7 repelling beads joined by 11 springs

Classical beads a to g move in three dimensions. Each of the springs ab, ac, ag, bc, bd, bf, cd, cf, de, ef, fg has the energy r²/2, and each of the 21 pairs of beads adds 1/r, r being their distance. Springs can cross. Enclose the lowest energy E₀.

Bounds are rounded outwards (lower ones down, upper ones up), the best c down, and energies in other dimensions up. Gaps come from the printed bounds.

For any w > 0, 1/r ≥ m(w) − wr²/2 with m = (3/2)w^(1/3), and equality at w = 1/r³. Giving each pair a weight w leaves Σ m(w) plus a quadratic form in the positions, with the matrix Ω = L − L(w), where L is the springs' graph Laplacian and L(w) that of the weights. So Ω ⪰ 0 proves E₀ ≥ Σ m(w).

Equal weights. The degrees are 3, 4, 4, 3, 2, 4, 2, and det(λ − L) = λ(λ − 5)(λ² − 5λ + 5)(λ³ − 12λ² + 44λ − 49). Its lowest nonzero root, 1.382, must cover the eigenvalue 7w of L(w), so w = 0.1974 (rounded down) and E₀ ≥ 18.34.

Paths. There are 11, 8, 2 pairs at graph distances D = 1, 2, 3. Try w = c/D³. By Cauchy–Schwarz a pair's r² is at most D times the sum of r² along a shortest path, so it loads each spring there by c/D², shared equally among such paths. The loads, divided by c, are
ef fg: 1 + (7/3)/4 + (4/5)/9 = 1.6722
bf cf: 1 + (5/3)/4 + (2/5)/9 = 1.4611
ab ac ag bd cd de: 1 + (4/3)/4 + (3/5)/9 = 1.4
bc: 1
Loads up to 1 keep Ω ⪰ 0, so c ≈ 0.5980. The unrounded c gives m ≈ 1.2637, 0.6319, 0.4212 and E₀ ≥ 19.79. Testing Ω directly allows c = 0.72, for 21.06.

Free weights. E is convex in the Gram matrix of the beads, so its minimum in 6 dimensions is easy to find, and its unrounded distances give the best w, here rounded down.
pairs | D | r | w | m
ab ac bd cd | 1 | 1.158 | 0.644 | 1.29535
ag de | 1 | 1.161 | 0.638 | 1.29131
bc | 1 | 0.902 | 1.36 | 1.66190
bf cf | 1 | 1.158 | 0.643 | 1.29468
ef fg | 1 | 1.274 | 0.484 | 1.17771
ad | 2 | 2.130 | 0.103 | 0.70313
af df | 2 | 1.477 | 0.31 | 1.01518
be bg ce cg | 2 | 1.795 | 0.173 | 0.83581
eg | 2 | 2.536 | 0.0613 | 0.59144
ae dg | 3 | 2.598 | 0.057 | 0.57728
Ω has the diagonal 0.604, 0.363, 0.363, 0.604, 0.414, 1.126, 0.414, and exact elimination finds only the positive pivots 0.604, 0.153, 0.006, 0.01, 0.05, 0.004. So E₀ ≥ 22.1934. Weights of 14 digits (<0.01 s) give 22.199019, and with the best of 150 descents in 3D,
22.199019 ≤ E₀ ≤ 22.199020.

Relative to the upper bound, the gap is 17% with equal weights, 11% with paths, 5.1% with the best c and under 0.0001% with free weights. The relaxed optimum spans 3 dimensions (numerically), with Σx² = 5.48, 2.18, 0.407 along its principal axes. The best energies found in 1D (26.3408) and in 2D (22.6102) obey the same bound.